Consistent marginals for the spin-½ Heisenberg ladder with unequal legs, and with ring exchange

Each cell n ∈ ℤ has spins aₙ and bₙ of length ½ (ħ = 1), and

H = Σₙ [aₙ·aₙ₊₁ − 2 bₙ·bₙ₊₁ + 1.5 aₙ·bₙ − 0.5 R(aₙ, bₙ, bₙ₊₁, aₙ₊₁)],

where R is the cyclic permutation of four spins plus its inverse. Bound the ground-state energy per cell, e, by requiring a cluster's density matrix to look translation invariant.

Gaps and percentages come from the printed, rounded numbers.

On the consecutive sites a₁, b₁, a₂, b₂, a₃, b₃ (written a₁…b₃), sharing each term equally among its copies gives

K = (1/2) (a₁·a₂ + a₂·a₃ + a₁·b₁ + a₂·b₂ + a₃·b₃) − b₁·b₂ − b₂·b₃ − (1/4) [R(a₁, b₁, b₂, a₂) + R(a₂, b₂, b₃, a₃)],

whose translates add up to H. The sectors of K begin at −1.66849 for total spin 0 (5 multiplets), −1.002 for 1 (9), −0.875 for 2 (5) and −0.875 for 3 (1). The lowest is a root of 512λ³ + 320λ² − 904λ − 21. So e ≥ −1.66849 (bounds are verified and rounded outwards). Averaged over translations, the true state has the same reduced density matrix (marginal) on a₁…b₂ and a₂…b₃, and minimizing ⟨K⟩ under that condition raises the bound to −1.66170. To see what matters, each row below requires one more operator to have the same mean on all its copies in the cluster. Each was picked for its gain and simplicity, from up to 13 tried at that step.

operator | copies' means in the previous optimal density matrix | e ≥ | part of the full gain so far
aₙ·bₙ | −0.739, −0.730, −0.739 | −1.66170 | 100%

The multipliers of these conditions add terms that cancel between translates. Rounded, they give the certificate

K′ = 0.5 a₁·a₂ + 0.5 a₂·a₃ − b₁·b₂ − b₂·b₃ − 0.1 a₁·b₁ + 1.7 a₂·b₂ − 0.1 a₃·b₃ − 0.25 R(a₁, b₁, b₂, a₂) − 0.25 R(a₂, b₂, b₃, a₃).

The sectors of K′ begin at −1.66176 for total spin 0, −1.437 for 1, −1.368 for 2 and −0.875 for 3. So e ≥ −1.66176. The last row's −1.66170 uses the multipliers before rounding, in a separate certificate.

On a₁…a₄, equal shares give −1.6746, and equal marginals on a₁…a₃ and a₂…a₄ give −1.6566.

operator | copies' means in the previous optimal density matrix | e ≥ | part of the full gain so far
(aₙ·bₙ)(aₙ₊₁·bₙ₊₁) | 0.553, 0.521 | −1.6587 | 88%
bₙ·aₙ₊₁ | 0.044, 0.057, 0.082 | −1.6569 | 98%

Rounded, the multipliers of these conditions give

K″ = 0.3 a₁·a₂ + 0.4 a₂·a₃ + 0.3 a₃·a₄ − b₁·b₂ − b₂·b₃ + 0.5 a₁·b₁ + 0.5 a₂·b₂ + 0.5 a₃·b₃ − 0.25 R(a₁, b₁, b₂, a₂) − 0.25 R(a₂, b₂, b₃, a₃) + 1.1 (a₁·b₁)(a₂·b₂) − 1.1 (a₂·b₂)(a₃·b₃) − 0.1 b₁·a₂ + 0.1 b₃·a₄.

The sectors of K″ begin at −1.657604 for total spin ½, −1.641 for 3/2, −1.166 for 5/2 and −0.875 for 7/2. So e ≥ −1.6577. The last row's −1.6569 uses the multipliers before rounding, and the full −1.6566 uses all the conditions, in separate certificates.

Matrix-product states of bond dimension χ give e ≤ −1.637 (χ = 2), −1.6539 (χ = 4), −1.655060 (χ = 8) and −1.655078 (χ = 16 to 32). The best product state found has −0.875000, so the correlation energy is about 0.780078. The table's three lower bounds impose no condition, equal means for the terms of H, and equal marginals. The gap from the third to −1.655078 is given relative to the correlation energy.

best cluster tried of each length | states | no condition | terms of H | marginals | gap | time
a₁…b₂ | 16 | −1.687 | −1.687 | −1.687 | 4.1% | 0.02 s
a₁…a₃ | 32 | −1.684 | −1.66170 | −1.66170 | 0.85% | 0.03 s
a₁…b₃ | 64 | −1.66849 | −1.66170 | −1.66170 | 0.85% | 0.07 s
a₁…a₄ | 128 | −1.6746 | −1.6570 | −1.6566 | 0.20% | 0.07 s
a₁…b₄ | 256 | −1.6638 | −1.6568 | −1.6566 | 0.20% | 0.08 s
a₁…a₅ | 512 | −1.671 | −1.65597 | −1.65538 | 0.039% | 0.1 s
a₁…b₅ | 1024 | −1.6616 | −1.65571 | −1.65538 | 0.039% | 0.5 s
a₁…a₆ | 2048 | −1.668 | −1.65555 | −1.655137 | 0.0076% | 5 s

Hence −1.655137 ≤ e ≤ −1.655078. The lower bound comes from the marginals on a₁…a₆, by a separate certificate that is not printed. On a₁…a₆, operators outside H close 88% of the gap left at −1.65555.

uncertified mean | optimum on 6 spins | on 11 | trial state
aₙ·aₙ₊₁ | −0.072 | −0.061 | −0.061
bₙ·bₙ₊₁ | −0.072 | −0.061 | −0.061
aₙ·bₙ | −0.736 | −0.740 | −0.740
R(aₙ, bₙ, bₙ₊₁, aₙ₊₁) | 1.259 | 1.212 | 1.211

The optimum has entropy under 0.01 bits on a₁…b₃ but 0.13 on a₁…b₂, a drop that no translation-invariant state can have. On a₁…a₆ the drop is 0.059 bits.

With coefficient g on O = R(aₙ, bₙ, bₙ₊₁, aₙ₊₁), equal marginals within a₁…a₅ and freshly optimized trial states with χ ≤ 16 give:

g | e ≥ | e ≤ | product state | gap | ⟨O⟩ at the optimum | in the trial state
−0.25 | −1.375001 | −1.374999 | −0.809096 | 0.00035% | 1.000 | 1.000
−0.5 | −1.65538 | −1.655078 | −0.875000 | 0.039% | 1.214 | 1.211
−0.75 | −1.9727 | −1.9714 | −1.3750 | 0.22% | 1.313 | 1.308
−1 | −2.3080 | −2.3052 | −1.8750 | 0.65% | 1.365 | 1.358
−1.5 | −3.0045 | −2.9976 | −2.8750 | 5.6% | 1.414 | 1.405